Stark shift of ethyl hypofluorite at 40 kV/cm

Treat ethyl hypofluorite (SMILES CCOF), with the dihedral F–O–C–C near 180°, as a rigid rotor with principal axes a, b and c, ignoring nuclear spin and any torsion or inversion (whose tunnelling can average away a component of a real dipole). Its calculated dipole (B3LYP/def2-SVPD) is 2.5 D along the a axis and 1.07 D along the b axis. With no angular momentum about the field, a state is a function of the field's direction n = (x, y, z) in the frame (a, b, c). In GHz, with its rounded rotational constants, a coupling of 0.5034 per D·kV/cm and L = −i n×∇ on the unit sphere,

H = 32 L_x² + 4.11 L_y² + 3.82 L_z² − 50.3x − 21.5y.

Bound its lowest eigenvalue E, and how well 40 kV/cm orients the dipole. All claims are about this model, not about experiment.

Bounds, including derived ones and any figure marked "at least", are rounded outwards (lower ones down, upper ones up), and the field term's minimum is rounded down. Gaps and percentages come from the printed bounds.

The field term alone gives E ≥ −54.7023. To use the kinetic energy, take Barta's bound E ≥ min Hψ/ψ with ψ = exp(k·n). The linear part of this local energy is (7.93k_x − 50.3)x + (35.82k_y − 21.5)y, when k_z = 0, and the rest is −32(n×k)_x² − 4.11(n×k)_y² − 3.82(n×k)_z². Cancelling the linear part, with k ≈ (6.34, 0.6, 0), proves E ≥ −177, worse than before. The better choice k = (2, 0.4, 0) has

Hψ/ψ ≈ −34.44x − 7.172y − 0.611x² + 6.112xy − 15.28y² − 21.56z².

Add 21.57(x² + y² + z² − 1), which is zero, and complete the squares:

20.96(x + 0.1458y − 0.8216)² + 5.844(y − 0.184)² + 0.01z² − 35.916.

Done in exact fractions, this gives E ≥ −35.92.

From above, k = (2.4, 0.44, 0) has |⟨n⟩| = coth 2|k| − 1/(2|k|) = 0.7951974, with |k| = 2.440000, and energy (0.7951974/2.440000)(3.965·2.4² + 17.91·0.44² − 50.3·2.4 − 21.5·0.44). Hence E ≤ −33.852.

For a convergent ladder, keep the spherical harmonics up to J, and within the rest replace the field term by its minimum, about −54.7023. That lowers H and leaves only shell J + 1 coupled; higher shells lie above 3.82(J + 2)(J + 3) − 54.7023. At J = 0 the coupled levels solve E = −50.3²/[3(−46.77 − E)] − 21.5²/[3(−18.88 − E)], the rest of shell 1 lies at −18.59, and the bound is the least of all these.

J | lower | Ritz (upper) | gap/|E| | time
0 | −62 | 0 | 183% | 4 ms
1 | −49 | −26 | 68% | 5 ms
2 | −36.2 | −32.8 | 10% | 6 ms
3 | −34.00 | −33.84 | 0.47% | 8 ms
4 | −33.9265 | −33.9217 | 0.014% | 7 ms
5 | −33.924962 | −33.924875 | 0.00026% | 9 ms
6 | −33.924942 | −33.924940 | 5.9×10⁻⁶% | 10 ms

So the exponentials miss E by 5.9% from below and 0.22% from above, and the ladder passes them at J = 3 and J = 4. Second-order perturbation theory, −(50.3²/7.93 + 21.5²/35.82)/3 = −110.7, is too low by at least 76. Harmonic libration about the field, with quanta 20.44 and 30.35, gives half their sum less 54.7023, or −29.31, too high by at least 4.6. Taken alone, the dipole along a gives [−32.370, −32.369] and the dipole along b gives [−4.0510, −4.0509]; their sum is too low by at least 2.4.

E is concave in the field, and its slope against the relative field is −√(50.3² + 21.5²)⟨cos⟩, for the angle between dipole and field. At 39.6 and 40.4 kV/cm it is at least −33.50051 and −34.34995, against at most −33.92494 midway. So (−33.50051 + 33.92494)/0.01 ≤ √(50.3² + 21.5²)⟨cos⟩ ≤ (−33.92494 + 34.34995)/0.01, and for ethyl hypofluorite ⟨cos⟩ lies in [0.7758, 0.7770]. The last Ritz state has ⟨n⟩ = (0.782, 0.145, 0), uncertified, for a dipole along (0.92, 0.393, 0). The next eigenvalue of this H, 7.93 above E without a field, lies in [−1.925639, −1.925546] by the last row's matrices, which is 31.9993 to 31.9994 above it.

Gaps and ratios use the printed bounds unless stated. Intermediate decimals and uncertified values are each rounded from full precision. The comparisons with E use the table's best bounds, which are tighter than the worked exponentials'.